Delsarte–Yudin bounds for 14 particles on the sphere S³ with the harmonic contact repulsion max(0, 1 − r/1.4)²

N = 14 classical particles lie on the unit sphere in ℝ⁴, and r is the chord between two. The energy E sums max(0, 1 − r/1.4)² over all 91 pairs, and E₀ is its minimum. Particles may coincide.

Bounds are rounded outwards (lower ones down, upper ones up). Gaps and the slack on the trial come from the printed bounds.

Write max(0, 1 − r/1.4)² as f(t), with t = x·y = 1 − r²/2. The zonal polynomials of S³ are P₁ = t, P₂ = (4t² − 1)/3, P₃ = 2t³ − t, P₄ = (16t⁴ − 12t² + 1)/5, P₅ = (16t⁵ − 16t³ + 3t)/3, … By the addition theorem, each structure factor S_k = 1 + (1/7) Σ_pairs P_k(t) is a sum of squares. For h = Σ c_k P_k,
E = 98 c₀ − 7 h(1) + Σ_pairs (f − h) + 7 Σ_(k≥1) c_k S_k,
so E₀ ≥ 98 c₀ − 7 h(1) if h ≤ f and c₁, c₂, … ≥ 0. Numerically f = 0.0539 + 0.158 P₁ + 0.206 P₂ + 0.164 P₃ + 0.0884 P₄ + 0.0437 P₅ + 0.0363 P₆ + 0.0350 P₇ + 0.0247 P₈ + … No coefficient with 1 ≤ k ≤ 20 is below −10⁻⁵.

Linear programs find h, and interval arithmetic proves h ≤ f. The dual optimum (uncertified) gives a particle w partners at each contact point t, and its first negative S_k shows the least degree worth trying next. Up to degree 1 nothing beats h = 0 noticeably.
degree | t (w) with w ≥ 0.01 | f(t) | lower bound | next S_k ≤ −0.002 (k ≤ 20) | seconds
2 | −1 (2.3), 0.125 (10.7) | 0, 0.003 | 0.226 | S₃ = −2.6 | 0.06
3 | −0.608 (5.2), 0.274 (7.8) | 0, 0.019 | 1.065 | S₇ = −0.52 | 0.03
7 | −0.677 (3.3), −0.421 (2.2), 0.286 (7.5) | 0, 0, 0.021 | 1.1250 | – | 0.04

The best of 300 descents has, numerically, 4 kinds of site (6 + 3 + 3 + 2), with t from −0.708 to 0.350. Its S_k start 1.0×10⁻⁶, 0.0019, 0.067, 0.17, 2.7, 1.5, 0.11, 0.64. Its verified energy gives 1.1250 ≤ E₀ ≤ 1.1934. Relative to the upper bound, the gap is 81% at degree 2, 11% at 3 and 5.7% at 7.

A short certificate is exactly
h = 0.03754 + 0.1103 P₁ + 0.121 P₂ + 0.0787 P₃ + 0.0176 P₇,
with h ≤ f proved on 16 subintervals. It has h(1) = 0.36514 against f(1) = 1, so E₀ ≥ 1.1229. Its slack on the trial is 0.0705. From unrounded values, the S_k supply 73.8% of that, including S₂ (2.3%), S₃ (52.4%) and S₇ (19.1%). The table shares out the rest, assigning the trial's pairs to the nearest local minimum of f − h.
t | P₁, P₂, P₃, P₇ | f | h | pairs | share of slack
−0.676 | −0.676, 0.276, 0.058, −0.057 | 0 | −0.00006 | 24 | 4.6%
−0.42 | −0.42, −0.098, 0.272, −0.044 | 0 | −0.00004 | 15 | 7.6%
0.286 | 0.286, −0.224, −0.239, −0.095 | 0.02144 | 0.02144 | 52 | 14.0%

The same h gives E₀ ≥ 0.01877N² − 0.18257N for every N.
N | lower | upper
12 | 0.5120 | 0.5515
13 | 0.7987 | 0.8778
14 | 1.1229 | 1.1934
15 | 1.4847 | 1.5490
16 | 1.884 | 2.054